Certified correlations of a spin-(1, ½, ½) Heisenberg strip with three sites, one hexagon and one octagon per cell

Each cell n ∈ ℤ has spins aₙ, bₙ and cₙ of lengths 1, ½ and ½ (ħ = 1), and

H = Σₙ [aₙ·bₙ + cₙ·aₙ₊₂ + aₙ·aₙ₊₁ + bₙ·cₙ₊₁].

Bound the mean of O = cₙ·aₙ₊₁, averaged over n, in every ground state, and then other correlations.

Bounds, including those on probabilities, are rounded outwards (lower ones down, upper ones up). Widths and probabilities come from the printed bounds.

The spectrum of O runs from −1 to 0.5. A matrix-product state of bond dimension χ = 48 has energy at most U = −2.9092 per cell. A ground state of H is a trial state for H + tΣₙO, so if that operator's energy is at least L(t), then t⟨O⟩ ≥ L(t) − U.

For t = 1, that operator is the sum of the translates of

K = 0.8 a₂·b₂ + 0.2 a₃·b₃ + c₁·a₃ + a₂·a₃ + b₂·c₃ + 0.95 c₁·a₂ + 0.05 c₂·a₃.

The lowest sectors of K begin at −3.109 for total spin ½, −3.121 for 3/2 and −2.089 for 5/2. So ⟨O⟩ ≥ (−3.121 + 2.9092)/1 ≥ −0.212.

Averaged over translations, any state's density matrix on the consecutive sites b₁, c₁, a₂, b₂, c₂, a₃, b₃, c₃, a₄ (written b₁…a₄) has equal marginals on its first and last six spins. Minimizing the energy over all such matrices, at round values of t picked with hindsight from the optimization below, gives:

t | L(t) | ⟨O⟩
−20 | −12.857 | ≤ 0.498
−10 | −7.875 | ≤ 0.497
−5 | −5.403 | ≤ 0.499
0.5 | −2.873 | ≥ 0.072
1 | −2.736 | ≥ 0.173
2 | −3.280 | ≥ −0.186

With t optimized for each side, and shown rounded, the interval closes as follows. Each row rests on separate certificates, which are not printed. At infinite t, H drops out, which leaves a bound on O alone, such as an end of its spectrum. Any |t| of 100 or more is also shown as infinite. Widths are fractions of the operator's spectral range.

best cluster tried of each length, by L(0) | L(0) | best t (lower, upper) | ⟨O⟩ | width | time
b₁…a₃ | −3.912 | 2.327, −∞ | −0.353 to 0.5 | 57% | 0.1 s
c₁…c₃ | −3.356 | 1.229, −∞ | −0.129 to 0.5 | 42% | 0.1 s
c₁…a₄ | −3.129 | 1.049, −∞ | 0.132 to 0.5 | 25% | 0.3 s
b₁…a₄ | −3.058 | 1.021, −9.8 | 0.174 to 0.497 | 22% | 0.8 s

Without any U, b₁…a₄ allows −1 to 0.5; with U = −2.24999 (χ = 1), −0.380 to 0.5; with U = −2.58 (χ = 2), −0.116 to 0.5; with U = −2.744 (χ = 4), 0.024 to 0.5; with U = −2.867 (χ = 8), 0.133 to 0.5.

The same method bounds other means. The last two columns, from the density matrix that gives L(0) and from the trial state, are uncertified.

operator | spectral range | proved on b₁…a₄ | width | at L(0) | trial state
aₙ·bₙ | 1.5 | −0.894 to −0.394 | 33% | −0.682 | −0.663
cₙ·aₙ₊₂ | 1.5 | −0.894 to −0.394 | 33% | −0.682 | −0.663
aₙ·aₙ₊₁ | 3 | −1.407 to −0.856 | 18% | −1.210 | −1.164
bₙ·cₙ₊₁ | 1 | −0.651 to −0.227 | 42% | −0.483 | −0.419
bₙ·cₙ | 1 | −0.021 to 0.247 | 27% | 0.169 | 0.184
cₙ·aₙ₊₁ | 1.5 | 0.174 to 0.497 | 22% | 0.399 | 0.416
aₙ·cₙ | 1.5 | −0.670 to −0.097 | 38% | −0.403 | −0.394
cₙ·bₙ₊₁ | 1 | −0.428 to 0.045 | 47% | −0.184 | −0.198
bₙ·bₙ₊₁ | 1 | −0.383 to 0.036 | 42% | −0.193 | −0.198

These averages over n have consequences. The spins aₙ and bₙ add up to ½ with mean probability 59.6 to 93.0%. The spins cₙ and aₙ₊₂ add up to ½ with mean probability 59.6 to 93.0%. The signs of ⟨bₙ·cₙ⟩, ⟨cₙ·bₙ₊₁⟩ and ⟨bₙ·bₙ₊₁⟩ stay open.